Gap of a frustration-free condensate with 3 modes

N bosons with annihilators a, b, c have the Hamiltonian H/N, where H = 2B₁†B₁ + B₂†B₂ + 3B₃†B₃ + 2B₄†B₄ + 2B₅†B₅ + B₆†B₆ and
B₁ = a² − ac
B₂ = a² − bc
B₃ = ab − b²
B₄ = ab − c²
B₅ = ac − c²
B₆ = b² − c²
Bound the least nonzero level Δ as N → ∞.

All bounds are rounded outwards (lower ones down, upper ones up). The percentage width comes from the printed bounds.

H is a sum of positive terms hᵢⱼ, one for each pair of particles. On monomials in the creation operators it acts by differentiation, and is an integer matrix. Two particles: H = [[6,0,−2,0,−1,0], [0,5,0,−6,0,−4], [−4,0,4,0,0,−4], [0,−3,0,8,0,−2], [−2,0,0,0,1,0], [0,−2,−2,−2,0,10]] on a²,ab,ac,b²,bc,c². So a pair term has norm at most 12.307.

Upper bounds. A condensate φ on which every B vanishes has zero energy. Move one boson to an eigenvector of the weighted sum of ∇B∇Bᵀ/|φ|². That state is an eigenstate of H/N up to an error of order 1/√N, so each nonzero eigenvalue x is at least Δ. For example, by amplitudes a:b:c,
1:1:1 has [[13,−3,−10], [−3,10,−7], [−10,−7,17]]/3, x(3x² − 40x + 121) = 0, so Δ ≤ (20 − √37)/3 ≤ 4.6391.

Lower bounds. H² sums products of pair terms that coincide (≥ 0), share one particle (T) or are disjoint (R ≥ 0). If T + tR ≥ κH for n particles and some fixed t, averaging over the n-subsets of N particles gives T + tR(n − 3)/(N − 3) ≥ κH(N − 2)/(n − 2). For large N the left side is at most H², so Δ ≥ κ/(n − 2). For n = 3, κ is the least generalized eigenvalue away from the zero mode. On the class of connected states on which H acts:
a³,a²b,a²c,ab²,abc,ac²,b³,b²c,bc²,c³: H = [[18,0,−4,0,−1,0,0,0,0,0], [0,16,0,−6,−2,−4,0,−2,0,0], [−12,0,14,0,0,−8,0,0,−2,0], [0,−6,0,18,0,−2,−18,0,−4,0], [−6,−4,0,0,10,0,0,−6,−4,−12], [0,−4,−8,−2,0,18,0,0,0,−12], [0,0,0,−6,0,0,24,0,−2,0], [0,−2,0,0,−3,0,0,10,0,−6], [0,0,−2,−4,−2,0,−6,0,12,0], [0,0,0,0,−2,−4,0,−2,0,30]], T = [[240,4,−88,0,−21,24,0,6,12,12], [12,172,16,−126,−26,−76,108,−26,24,84], [−264,16,202,16,12,−160,12,0,−38,72], [0,−126,16,300,12,−24,−522,12,−36,24], [−126,−52,24,24,78,48,0,−26,−32,−300], [72,−76,−160,−24,24,272,36,24,16,−408], [0,36,4,−174,0,12,438,0,−24,0], [18,−26,0,12,−13,24,0,42,12,−132], [36,24,−38,−36,−16,16,−72,12,58,24], [12,28,24,8,−50,−136,0,−44,8,624]], κ = −1.484
That proves nothing.

Lower bounds on Δ as n grows. Knabe's version uses only the n-particle gap ε and the pair term's norm, and the other columns are κ/(n − 2):
n | largest matrix | gap ε of H ≥ | Knabe (ε − 12.307)/(n − 2) | t = 0 | t = 1 | t = 100 | seconds
3 | 10 | 5.781 | none | fails (≈ −1.5) | fails (≈ −1.5) | fails (≈ −1.5) | 0.02
4 | 15 | 10.83 | none | 0.631 | 2.71 | 4.563 | 0.02
5 | 21 | 15.49 | 1.061 | 2.16 | 3.17 | 4.604 | 0.03
7 | 36 | 24.89 | 2.5166 | 2.69 | 3.65 | 4.622 | 0.03
10 | 66 | 38.94 | 3.32 | 2.88 | 3.98 | 4.6296 | 0.04
15 | 136 | 62.23 | 3.84 | 3.02 | 4.21 | 4.6336 | 0.09
25 | 351 | 108.7 | 4.191 | 3.14 | 4.39 | 4.6360 | 0.7

So 4.6360 ≤ Δ ≤ 4.6391, a width of 0.067% of the upper bound. A worst state (uncertified) at n = 25, t = 100 has mean composition 34:34:32%, against 33:33:33% (100% in all before rounding) for the best condensate above.